Error bounds on the electric field gradient at S in trans-HNSO

HNSO is a chain H–N–S–O with dihedral angle τ (0° is cis), with z pointing from N to S and H in the yz plane on the +y side. It has N–H = 1.03 Å, N–S = 1.54 Å, O–S = 1.47 Å, ∠HNS = 107°, ∠OSN = 114° and τ = 180°. Ĥ is the Coulomb Hamiltonian of 8 electrons (24 more are frozen) in 8 orbitals: 2a″² 12a′² 13a′² 3a″² of Hartree–Fock (RHF) in cc-pVDZ, and the span of their 4 most occupied MP2 natural virtuals. Its rounded integrals define a finite-basis problem, not the continuum one. Energies are in mEh, with totals counted from E(RHF) = −527.329 Eh. The Fock levels are 2a″ −602 (48% on S), 12a′ −517 (54% on O), 13a′ −439 (38% on N), 3a″ −426 (51% on N), 4a″ 123 (46% on S), 14a′ 499, 15a′ 753 and 5a″ 1050. Percentages are uncertified weights of orbitals on atoms and, below, of vectors in excitations i → a of the RHF determinant (only the largest are listed).

ψ is the lowest of 900 ¹A′ states (in Cs), and A is the electric field gradient at S, Σq(3x² − r²)/r⁵ over all other charges q, about that nucleus (in a.u.). Operators are projected on these states. Enclose ⟨A⟩ in ψ from the means E, a and standard deviations σ, Δ of Ĥ, A in trial states φ: Ritz vectors in the Hartree–Fock determinant's Krylov spaces. A sharp floor under the second level may be used. Bounds are rounded outwards. Widths are taken from the printed bounds; other table entries, intermediate steps and diagnostics use unrounded values.

As an exception, ratios quoted in the text come from the printed numbers. Bounds on sin θ and the margin after ± are rounded up, and the worst-case cos θ down.

The one-electron matrix of A has the rounded eigenvalues −4.16, −0.02, 0.02, 0.04 (×3), 0.57, 1.16, and the nuclei and frozen electrons add 4.05. Filling the unrounded ones from either end with 4 pairs gives A₋ = −4.2 ≤ A ≤ A₊ = 7.7. Shell by shell, RHF gives 4.055 (nuclei and frozen electrons) − 2×1.780 (2a″) + 2×0.098 (12a′) + 2×0.565 (13a′) − 2×0.155 (3a″) ≈ 1.51. The determinant's Δ² = 2×1.99² (2a″ → 4a″) + 2×0.618² (3a″ → 4a″) + 2×0.305² (13a′ → 14a′) + 2×0.235² (13a′ → 15a′) + … ≈ 3.01², and its σ² = 397² is 15% 13a′ 3a″ → 4a″ 14a′, 13% 12a′ 3a″ → 4a″ 15a′ and 11% 3a″² → 4a″². The second ¹A′ level (70% 3a″ → 4a″), rounded down, is β = 216. A verified Cholesky factorization of Ĥ − β plus a rank-one term proves that only ψ lies below it (this step needs the whole matrix, and is not timed below).

Write ψ = φ cos θ + χ sin θ, with χ ⊥ φ. Any admixture of levels above β adds to the spread of φ's energy, so (Temple, Eckart) tan θ ≤ σ/(β − E), which for Krylov 2 is 161.0/(216 + 84.6): at worst, sin θ = 0.472 and cos θ = 0.8815. If B ⪰ 0 has mean b in φ, Cauchy–Schwarz gives ⟨B⟩ ≥ ⟨ψ|B|φ⟩²/b ≥ (b cos θ − Δ sin θ)²/b for a positive bracket (Weinhold). Here a = 1.48 and Δ = 2.885. For B = A + 4.2 the bracket is 5.68×0.8815 − 2.885×0.472 = 3.65, so ⟨A⟩ ≥ −4.2 + 3.65²/5.68 ≈ −1.9. For B = 7.7 − A the bracket is 6.22×0.8815 − 2.885×0.472 = 4.12, so ⟨A⟩ ≤ 7.7 − 4.12²/6.22 ≈ 5.0. Without Δ, the bound a ± (A₊ − A₋) sin θ = 1.48 ± 5.62 is 1.6 times as wide.

The same steps for each trial state, with the milliseconds taken to find it, give:
φ | dimension | ms | E | σ | a | Δ | sin θ ≤ | lower | upper
RHF | 1 | <0.1 | 0.0 | 397 | 1.51 | 3.01 | 0.879 | A₋ | A₊
Krylov 2 | 2 | 1 | −84.6 | 161 | 1.48 | 2.89 | 0.472 | −1.9 | 5.0
Krylov 4 | 4 | 2 | −100.8 | 61.1 | 1.34 | 2.78 | 0.190 | 0.1 | 2.6
Krylov 6 | 6 | 3 | −103.1 | 28.7 | 1.23 | 2.76 | 0.0895 | 0.7 | 1.8
Krylov 8 | 8 | 4 | −103.5 | 12.7 | 1.16 | 2.78 | 0.0398 | 0.93 | 1.40
Krylov 12 | 12 | 6 | −103.6 | 2.00 | 1.120 | 2.80 | 0.00626 | 1.084 | 1.156
Krylov 16 | 16 | 8 | −103.6 | 0.376 | 1.118 | 2.80 | 0.00118 | 1.111 | 1.125
Krylov 24 | 24 | 12 | −103.6 | 0.00562 | 1.11900 | 2.80 | 1.76×10⁻⁵ | 1.11890 | 1.11911

The RHF value, 1.509557, is first excluded by Krylov 8, and Krylov 24 proves that correlation in this space lowers ⟨A⟩ by 0.39044 to 0.39066 a.u. ⟨A⟩ is positive, as Krylov 4 is the first to prove. The width at Krylov 24 is 0.054% of 0.391, the distance from RHF's 1.510 to the uncertified true 1.119.

Diagonalization (uncertified) gives E₀ = −103.64 and ⟨A⟩ = 1.119002, and locates the slack. For some of the trial states, the table compares the bound on sin θ that an exact E₀ would allow with the true value, and then shows what the error χ is made of and how much it changes ⟨A⟩:
φ | E − E₀ | Eckart's √((E − E₀)/(β − E₀)) | true sin θ | χ | unsigned cosine of χ and (A − a)φ | linear term, sin 2θ ⟨χ, Aφ⟩ | ⟨A⟩ − a
Krylov 2 | 19 | 0.25 | 0.16 | 73% doubles | 0.33 | −0.30 | −0.36
Krylov 4 | 2.8 | 0.095 | 0.071 | 60% doubles | 0.54 | −0.21 | −0.22
Krylov 6 | 0.56 | 0.042 | 0.032 | 49% doubles | 0.61 | −0.11 | −0.11
Krylov 8 | 0.11 | 0.019 | 0.013 | 55% singles | 0.57 | −0.043 | −0.043
Krylov 12 | 0.0028 | 0.0030 | 0.0022 | 60% singles | 0.064 | −0.00079 | −0.00079

At Krylov 4, the bound on sin θ is 2.7 times the truth: it allows for an error only 320 above E₀, while the root-mean-square excitation is 867.

With Krylov 24's sin θ ≤ 1.76×10⁻⁵, the same quantity at some other places is bounded too:
place | range | RHF | a | Δ | lower | upper
N | [−5.6, 5.2] | 0.4972 | 0.37027 | 2.32 | 0.37018 | 0.37036
O | [−12.1, 9.3] | 0.2025 | 0.18067 | 4.98 | 0.18049 | 0.18085

This proves the order O < N < S.

Varying N–S, with new orbitals, Krylov 24 gives:
N–S | β − E | σ | sin θ ≤ | range | a | Δ | lower | upper
1.54 Å | 320 | 0.00562 | 1.76×10⁻⁵ | [−4.2, 7.7] | 1.11900 | 2.80 | 1.11890 | 1.11911
1.80 Å | 247 | 0.0415 | 0.000168 | [−4.1, 7.7] | 0.5831 | 2.79 | 0.5821 | 0.5841
2.10 Å | 177 | 0.163 | 0.000926 | [−4.6, 7.2] | −0.1850 | 2.68 | −0.1900 | −0.1799
2.50 Å | 121 | 0.702 | 0.00579 | [−4.4, 6.9] | −0.308 | 2.34 | −0.335 | −0.280

So ⟨A⟩ falls at each step from 1.54 Å to 2.50 Å, and it has opposite signs at 1.80 Å and 2.10 Å.